Cutting a benzenoid C₃₄H₂₀ hydrocarbon of eight rings into fragments: lower bounds in the Hubbard model

The molecule is C₃₄H₂₀, with the SMILES c1ccc2c(c1)ccc1ccc3c4ccc5c(ccc6ccc7ccccc7c65)c4ccc3c12. Its 34 carbons, numbered in that order, have one π orbital each, and the 41 bonds are 1–2–3–4–5–6, 7–8–…–29, 30–31–32–33–34, 1–6, 4–34, 5–7, 9–34, 12–33, 13–30, 16–29, 17–30, 20–29 and 23–28. The Hamiltonian is H = −t Σ hᵢⱼ + U Σ nᵢ↑nᵢ↓, where hᵢⱼ = Σσ (c†ᵢσ cⱼσ + h.c.) hops along a bond. Here t = 1 and U = 2, so energies are in units of t.

We bound E₀, the lowest energy of this finite lattice model with 34 π electrons, using interacting pieces of at most six atoms.

Bounds are rounded outwards (lower ones down, upper ones up), unless marked “about”. Gaps and percentages come from the printed numbers.

From above, the best determinant found gives −31.181 and a matrix-product state of bond dimension 300 gives E₀ ≤ −33.311, with a hopping energy of −46.0. For a lower bound, put xᵢ = nᵢ − 1 and qᵢ = xᵢ²/2. Since Σxᵢ = 0, the on-site terms equal 2Σqᵢ. If H is cut into pieces, E₀ is at least the sum of their lowest eigenvalues, each taken over all electron numbers N and spins S (Anderson's bound).

Start with the stars (an atom and its neighbours). Each term is shared equally among those of the 34 pieces that contain it. Like pieces share a row.

piece | how many | N, S | energy ≥
−(1/2)(h₁₂ + h₂₃) + (2/3)(q₁ + q₂ + q₃) | 4 | 3, 1/2 | −1.0513
−(1/2)(h₁₆ + h₅₆) + (2/3)(q₁ + q₆) + (1/2)q₅ | 16 | 3, 1/2 | −1.0743
−(1/2)(h₃₄ + h₄₅ + h₄,₃₄) + (2/3)q₃ + (1/2)(q₄ + q₅ + q₃₄) | 8 | 4, 1 | −1.4061
−(1/2)(h₄₅ + h₅₆ + h₅₇) + (1/2)(q₄ + q₅) + (2/3)(q₆ + q₇) | 4 | 4, 1 | −1.3877
−(1/2)(h₄,₃₄ + h₉,₃₄ + h₃₃,₃₄) + (1/2)(q₄ + q₉ + q₃₃ + q₃₄) | 2 | 4, 1 | −1.4242

So E₀ ≥ −4×1.0513 − 16×1.0743 − 8×1.4061 − 4×1.3877 − 2×1.4242 = −41.0420. The pieces' ground states disagree: ⟨h₃₄⟩ is 1.09 in {3, 4, 5, 34} but 1.41 in {2, 3, 4} (the symmetry-averaged trial state has 1.10), and ⟨q₄⟩ is 0.114 in {4, 9, 33, 34} but 0.220 in {3, 4, 5, 34} (the trial state has 0.197). Moving a little of a term to the piece where it contributes the higher energy raises the sum.

The next table tunes the shares, then adds a free-electron piece that spans the whole graph (its minimum is −Σ|one-electron levels|), and then lets overlapping pieces trade terms Sᵢ·Sⱼ, xᵢxⱼ and longer hops that cancel in the sum.

pieces | how many | atoms in each | equal | tuned | free piece | trades | gap/hopping energy | seconds
bonds | 41 | 2 | −66.79 | −66.75 | −44.07 | −44.07 | 23% | 3.0
stars | 34 | 3–4 | −41.05 | −37.97 | −37.71 | −37.67 | 9.5% | 4.9
connected triples | 62 | 3 | −45.85 | −43.47 | −39.42 | −39.32 | 13% | 9.8
hexagons | 8 | 6 | −41.24 | −41.20 | −37.52 | −37.18 | 8.4% | 8.8
connected sets of four | 110 | 4 | −46.42 | −37.70 | −37.39 | −36.01 | 5.9% | 78
bonds with all their neighbours | 41 | 4–6 | −41.30 | −37.45 | −37.11 | −34.91 | 3.5% | 67

For the bonds with all their neighbours, the three steps remove 48%, 4% and 28% of the equal shares' gap. The connected sets of four end above the hexagons, although the latter have up to six atoms. Without the free piece, the tuned bonds do worse than simply dropping U, which gives about −48.18.

Here is a whole certificate on the hexagons, with the shares from the column “free piece” rounded. Copies are images under the twofold symmetry of H. A piece's slack is its mean in the symmetry-averaged trial state less its bound.

piece | copies | N, S | energy ≥ | slack
−h₁₂ − 0.9(h₁₆ + h₂₃) − 0.6h₃₄ − 0.2h₄₅ − 0.5h₅₆ + 2(q₁ + q₂ + q₃ + q₆) + 1.7q₄ + q₅ | 2 | 6, 0 | −3.319 | 0.290
−0.2(h₄₅ + h₉,₃₄) − 0.1h₄,₃₄ − 0.5(h₅₇ + h₈₉) − 0.8h₇₈ + 0.3q₄ + q₅ + q₉ + 2(q₇ + q₈) + 0.9q₃₄ | 2 | 6, 0 | −1.685 | 0.364
−0.5(h₉,₁₀ + h₁₁,₁₂) − 0.2(h₉,₃₄ + h₁₂,₃₃) − 0.8h₁₀,₁₁ − 0.1h₃₃,₃₄ + q₉ + 2(q₁₀ + q₁₁) + 1.5q₁₂ + 0.3q₃₃ + 1.1q₃₄ | 2 | 6, 0 | −1.607 | 0.401
−0.1h₁₂,₁₃ − 0.2(h₁₂,₃₃ + h₁₃,₃₀) − 0.5h₃₀,₃₁ − 0.8h₃₁,₃₂ − 0.6h₃₂,₃₃ + 0.5q₁₂ + 0.4q₁₃ + 1.6q₃₀ + 2(q₃₁ + q₃₂) + 1.7q₃₃ | 2 | 6, 0 | −1.668 | 0.427
−0.1(h₁₆ + h₂₃ + h₂₄,₂₅ + h₂₆,₂₇) − 0.4(h₃₄ + h₁₅,₁₆ + h₂₇,₂₈ + h₃₂,₃₃) − 0.6(h₄₅ + h₉,₃₄ + h₁₂,₃₃ + h₁₃,₃₀ + h₁₆,₁₇ + h₂₀,₂₉ + h₂₃,₂₈) − 0.9(h₄,₃₄ + h₁₂,₁₃ + h₁₆,₂₉ + h₁₇,₃₀ + h₂₈,₂₉ + h₃₃,₃₄) − 0.5(h₅₆ + h₅₇ + h₈₉ + h₉,₁₀ + h₁₁,₁₂ + h₁₃,₁₄ + h₁₇,₁₈ + h₁₉,₂₀ + h₂₀,₂₁ + h₂₂,₂₃ + h₂₃,₂₄ + h₃₀,₃₁) − 0.2(h₇₈ + h₁₀,₁₁ + h₁₄,₁₅ + h₁₈,₁₉ + h₂₁,₂₂ + h₃₁,₃₂) | 1 | free | −21.048 | 1.330

So E₀ ≥ −2×3.319 − 2×1.685 − 2×1.607 − 2×1.668 − 21.048 = −37.606. The slacks of all copies add up to 4.294, which is this certificate's gap up to rounding, and 31% of that lies in the free piece. The best entry in the table of all the cuts gives −34.91 ≤ E₀ ≤ −33.311.